The vertical singlet–triplet gap of HSiBr, by partitioning

HSiBr lies in the yz plane, with z pointing from Si to Br and H on the +y side. It has Si–H = 1.54 Å, Si–Br = 2.27 Å and ∠HSiBr = 95°. Ĥ is the Coulomb Hamiltonian of 12 electrons (38 more are frozen) in 9 orbitals: 15a′² 16a′² 17a′² 6a″² 18a′² 19a′² of Hartree–Fock (RHF) in cc-pVDZ, and the 3 virtual combinations closest to the STO-3G space. Its rounded integrals define a finite-basis problem, not the continuum one. Energies are in mEh, with totals counted from E(RHF) = −2861.893 Eh. The Fock levels are 15a′ −1011 (91% on Br), 16a′ −664 (57% on Si), 17a′ −486 (52% on Br), 6a″ −430, 18a′ −430, 19a′ −346 (60% on Si), 7a″ 102 (94% on Si), 20a′ 251 (74% on Si) and 21a′ 419 (59% on Si). Percentages are uncertified weights of orbitals on atoms and, below, of vectors in excitations i → a of the RHF determinant (only the largest are listed). The active orbitals are then relaxed to minimize the mean energy of the two states below (CASSCF), and keep their names.

Bound G = E(triplet) − E(singlet) between the lowest states of each spin in these orbitals (labels in Cs), from growing sets of perturbatively selected configurations. Bounds are rounded outwards. Widths are taken from the printed bounds; other table entries, intermediate steps and diagnostics use unrounded values.

As an exception, the bounds on G come from the printed bounds on the two energies. The Ritz bound U is rounded up.

Each set starts from the heaviest configuration in its spin's lowest state, as found by an untimed diagonalization. The kept configurations give a Ritz bound U, with residual r. Replacing Ĥ's block among the others by anything smaller gives a lower bound, as a small Schur complement. Two choices are a flat floor q, and a scaled diagonal U + κ(D − U), with D each configuration's mean energy. The best q and κ are found from that whole block, and proved by Cholesky factorizations. For small r, the scaled bound is usually about U − e₂/κ, where e₂ = Σr²/(D − U) is the second-order correction.

The singlet (1316 ¹A′ states) starts from RHF's occupations. Its largest second-order terms are 4.97 (19a′² → 7a″²), 3.03 (16a′ 19a′ → 7a″²) and 2.95 (17a′ 6a″ → 7a″ 20a′). With a residual norm of 214.31 and q = 171, the flat bound is 86.40 − √(84.60² + 214.31²) ≈ −144.1.
kept | ms | U | ‖r‖ | q | flat bound | e₂ | κ | scaled bound | state that limits κ
1 | 1000 | 1.8 | 214 | 171 | −144.1 | 45.2 | 0.41 | −85.7 | 63% 6a″ → 7a″
6 | 1000 | −11.7 | 192 | 177 | −132.1 | 30.3 | 0.43 | −74.4 | 58% 6a″ → 7a″
24 | 950 | −35.6 | 105 | 205 | −79.3 | 8.52 | 0.50 | −52.8 | 47% 6a″ → 7a″
87 | 970 | −42.8 | 57.4 | 351 | −53.4 | 1.81 | 0.56 | −46.4 | 8.2% 17a′ 6a″² 19a′ → 7a″² 21a′²
243 | 1100 | −44.37 | 28.8 | 419 | −46.47 | 0.369 | 0.59 | −45.04 | 13% 17a′ 6a″² 19a′ → 7a″² 21a′²
595 | 2400 | −44.759 | 9.48 | 724 | −44.890 | 0.0322 | 0.64 | −44.814 | 8.0% 17a′ 6a″² 18a′ 19a′ → 7a″² 20a′ 21a′²
With 243 kept, the scaled bound is 0.25 under the uncertified −44.794, and the flat one 1.7. Plain U − e₂ is no bound: with 1 kept it gives −43.4, above that −44.794.

The triplet (1722 ³A″ states) starts from 19a′ → 7a″. Its largest second-order terms are 10.3 (18a′ → 7a″), 4.78 (16a′ → 7a″) and 3.95 (17a′ → 7a″). With a residual norm of 221.48 and q = 141, the flat bound is 101.29 − √(39.71² + 221.48²) ≈ −123.8.
kept | ms | U | ‖r‖ | q | flat bound | e₂ | κ | scaled bound | state that limits κ
1 | 2200 | 61.6 | 221 | 141 | −123.8 | 64.1 | 0.31 | −59.7 | 76% 18a′ → 7a″
7 | 2300 | 42.7 | 196 | 276 | −70.6 | 32.4 | 0.44 | −24.3 | 53% 6a″ 19a′ → 7a″²
28 | 2200 | 27.2 | 149 | 327 | −39.5 | 18.0 | 0.51 | −7.6 | 17% 16a′ 6a″ → 7a″²
105 | 2000 | 12.5 | 82.3 | 330 | −13.2 | 4.33 | 0.54 | 3.9 | 16% 16a′ 6a″ → 7a″²
305 | 2100 | 8.5 | 37.0 | 343 | 2.8 | 0.656 | 0.59 | 7.2 | 18% 6a″ → 21a′
777 | 3900 | 7.806 | 10.9 | 697 | 7.603 | 0.0437 | 0.63 | 7.731 | 6.5% 15a′ 17a′ 6a″ 18a′ → 7a″² 21a′²
With 305 kept, the scaled bound is 0.56 under the uncertified 7.760, and the flat one 5.0. Plain U − e₂ is no bound: with 7 kept it gives 10.3, above that 7.760. Ignoring the signs outside the kept 305, as Gershgorin's discs do, would cut κ from 0.59 to −0.51.

Factorizations show that no other symmetry of either spin in this space falls below its bound. Row by row, with the better lower bound, G lies in [−61.5, 147.3], [−12.6, 117.1], [28.0, 80.0], [46.7, 58.9], [51.57, 53.54] and [52.490, 52.620]. The last is [1.4283, 1.4319] eV, with a width of 0.25% of the uncertified |G| = 52.55 mEh. In this space the singlet is lower, as row 3 is the first to show.

Varying ∠HSiBr, with new orbitals and about 45% kept:
∠HSiBr | singlet | energy | triplet | energy | G
90° | ¹A′, 94% RHF's occupations | [−43.755, −43.688] | ³A″, 89% 19a′ → 7a″ | [12.480, 12.564] | [56.168, 56.319]
95° | ¹A′, 94% RHF's occupations | [−44.814, −44.759] | ³A″, 90% 19a′ → 7a″ | [7.731, 7.806] | [52.490, 52.620]
110° | ¹A′, 93% RHF's occupations | [−39.542, −39.491] | ³A″, 93% 19a′ → 7a″ | [0.053, 0.119] | [39.544, 39.661]
130° | ¹A′, 92% RHF's occupations | [−16.372, −16.300] | ³A″, 94% 19a′ → 7a″ | [2.722, 2.785] | [19.022, 19.157]
150° | ¹A′, 88% RHF's occupations | [21.078, 21.168] | ³A″, 94% 19a′ → 7a″ | [17.465, 17.537] | [−3.703, −3.541]
170° | ¹A′, 77% RHF's occupations | [67.00, 67.14] | ³A″, 93% 19a′ → 7a″ | [42.476, 42.572] | [−24.664, −24.428]

So G falls at each step from 90° to 170°, and it has opposite signs at 130° and 150°.